Ground-space overlaps and the gap of a 5-state chain with a matrix-product ground state

On an infinite chain with the states |0⟩, |1⟩, |2⟩, |3⟩, |4⟩, Ω has amplitudes ⋯A(s₁)A(s₂)⋯, where
A(0) = [[0,0,2], [0,0,0], [0,1,0]]
A(1) = [[1,0,0], [0,1,0], [0,0,2]]
A(2) = [[0,0,0], [1,0,0], [0,1,0]]
A(3) = [[1,0,0], [0,2,0], [0,0,0]]
A(4) = [[0,1,0], [0,0,1], [1,0,0]]
In H = Σhᵢ, each h projects 2 adjacent sites on the kernel of their density matrix in Ω. Bound the bulk gap Δ.

All bounds are rounded outwards (lower ones down, upper ones up). Percentages come from the printed bounds.

The entries of A(s₁)A(s₂) give the 2-site states that occur in Ω:
(1,1): 2|04⟩ + |11⟩ + |13⟩ + |31⟩ + |33⟩ + |42⟩
(1,2): 2|00⟩ + 2|02⟩ + |14⟩ + |34⟩ + |41⟩ + 2|43⟩
(1,3): 4|01⟩ + 2|10⟩ + 2|30⟩ + |44⟩
(2,1): |12⟩ + |21⟩ + |23⟩ + 2|32⟩ + |44⟩
(2,2): |11⟩ + 2|13⟩ + |24⟩ + 2|31⟩ + 4|33⟩ + |40⟩ + |42⟩
(2,3): |14⟩ + 2|20⟩ + 2|34⟩ + 2|41⟩
(3,1): |02⟩ + 2|14⟩ + |22⟩ + |41⟩ + |43⟩
(3,2): |01⟩ + 2|03⟩ + 2|10⟩ + 2|12⟩ + |21⟩ + 2|23⟩ + |44⟩
(3,3): |04⟩ + 4|11⟩ + |24⟩ + 2|40⟩
They span 9 of 25 dimensions. Products of length 2 span all 3×3 matrices and 3 sites have exactly 9 zero-energy states. So on any longer stretch those differ only by their end indices, and Ω is the infinite chain's only one.

Lower bounds. Let εₘ be the least nonzero level of m consecutive terms with open ends. Terms more than 1 apart commute, so their products are ≥ 0, and ‖h‖ ≤ 1. Squaring the block and adding its translates, as Knabe did, then gives Δ ≥ (mεₘ − 1)/(m − 1), which no length below makes positive. A semidefinite program also finds a γ for which H² − γH splits into positive m-term pieces and positive distant products, so Δ ≥ γ.
m | largest matrix | εₘ ≥ | unknowns in the program | γ | seconds
2 | 42 | 0.2713 | 51 | fails (≈ −0.18) | 0.06
3 | 209 | 0.2081 | 2301 | 0.0547 | 6

The transfer map E(X) = ΣA(s)XA(s)ᵀ is [[2,1,4], [1,5,1], [1,2,4]] on X₁₁,X₂₂,X₃₃ and [[3,1,0], [1,2,1], [1,2,2]] on X₁₂,X₂₃,X₃₁ (likewise transposed). From (x − 1)(x − 3)(x − 7)(x³ − 7x² + 13x − 5)² = 0 its top eigenvalue is λ = 7, with left eigenvector L = diag(4, 11, 9) and right R = diag(1, 1, 1). The next in modulus is 4.17, so the correlation length is 1.93.

Inner products of n-site ground states are entries of Eⁿ, here block by block:
E²: [[9,15,25], [8,28,13], [8,19,22]]; [[10,5,1], [6,7,4], [7,9,6]]
E³: [[58,134,151], [57,174,112], [57,147,139]]; [[36,22,7], [29,28,15], [36,37,21]]
They fix δ = ‖G_XY G_YZ − G_XYZ‖, where G projects on the zero-energy states of adjacent stretches X, Y, Z. Following Fannes, Nachtergaele and Werner, cover the chain by blocks XY of m terms, s = |X| = |Z| sites apart. Each is at least εₘ(1 − G), and those projectors add up to an operator with gap at least 1 − 2δ. Averaging over the s placements gives Δ ≥ (s/m)εₘ(1 − 2δ):
2+1+2 sites: δ ≤ 0.677, no bound
2+2+2 sites: δ ≤ 0.442, Δ ≥ (2/3)·0.2081·0.116 ≥ 0.0160
Nachtergaele's martingale method instead sorts an excitation by the leftmost site Z at which it leaves the ground space. If YZ has n sites and m terms, X is infinite and δ√n < 1, then Δ ≥ εₘ(1 − δ√n)²/m:
∞+2+1 sites: δ ≤ 0.405, δ√3 ≤ 0.702, Δ ≥ 0.2713·0.298²/2 ≥ 0.0120
∞+3+1 sites: δ ≤ 0.258, δ√4 ≤ 0.516, Δ ≥ 0.2081·0.484²/3 ≥ 0.0162

One site has density matrix [[25,0,9,0,0], [0,51,0,26,0], [9,0,20,0,0], [0,26,0,48,0], [0,0,0,0,24]]/168. A single mode Σₓe^(ikx)(Oₓ − ⟨O⟩)Ω is orthogonal to Ω, so Δ is at most its energy f/S, where f and S are the Fourier sums over all x of ⟨O₀†HOₓ⟩ and of the connected Cₓ = ⟨O₀†Oₓ⟩. The 9 best distinct bounds from the |s⟩⟨t|, with k the best multiple of π/2 or π/3 for each O:
O | ⟨O⟩ | C₀, C₁, C₂ | f | k | S | Δ ≤
|0⟩⟨1| | 0 | 17/56, 25/588, 47/2058 | 0.324 − 0.0349 cos k | 0 | 503/1032 | 0.594
|0⟩⟨4| | 0 | 1/7, 3/196, 13/1372 | 0.1595 − 0.03264 cos k | 0 | 0.2191 | 0.580
|1⟩⟨0| | 0 | 25/168, 25/588, 47/2058 | 0.1604 + 0.01136 cos k | 0 | 801/2408 | 0.517
|1⟩⟨2| | 0 | 5/42, 29/1176, 1/84 | 0.14212 + 0.0025969 cos k | 0 | 409/1806 | 0.640
|1⟩⟨4| | 0 | 1/7, 11/294, 53/2058 | 0.15639 − 0.0021146 cos k | 0 | 0.34745 | 0.445
|2⟩⟨3| | 0 | 2/7, 11/588, 55/4116 | 0.3299 − 0.08816 cos k | 0 | 465/1204 | 0.626
|3⟩⟨2| | 0 | 5/42, 11/588, 55/4116 | 0.1169 − 0.02745 cos k | 0 | 793/3612 | 0.408
|3⟩⟨3| | 2/7 | 10/49, 1/14, 23/686 | 0.185 + 0.00225 cos k | 0 | 137/294 | 0.402
|3⟩⟨4| | 0 | 1/7, 1/147, 15/1372 | 0.1604 − 0.03672 cos k | 0 | 131/602 | 0.569
Optimizing a plane wave of one tensor that replaces the A's on 1, 2, 3 sites (36, 180, 900 parameters, 7 s) gives Δ ≤ 0.0820, 0.0797, 0.0792 at k = 0.

So 0.0547 ≤ Δ ≤ 0.0792, a width of 31% of the upper bound. Overlapping blocks reach 20% of the upper bound, and the martingale method 20%.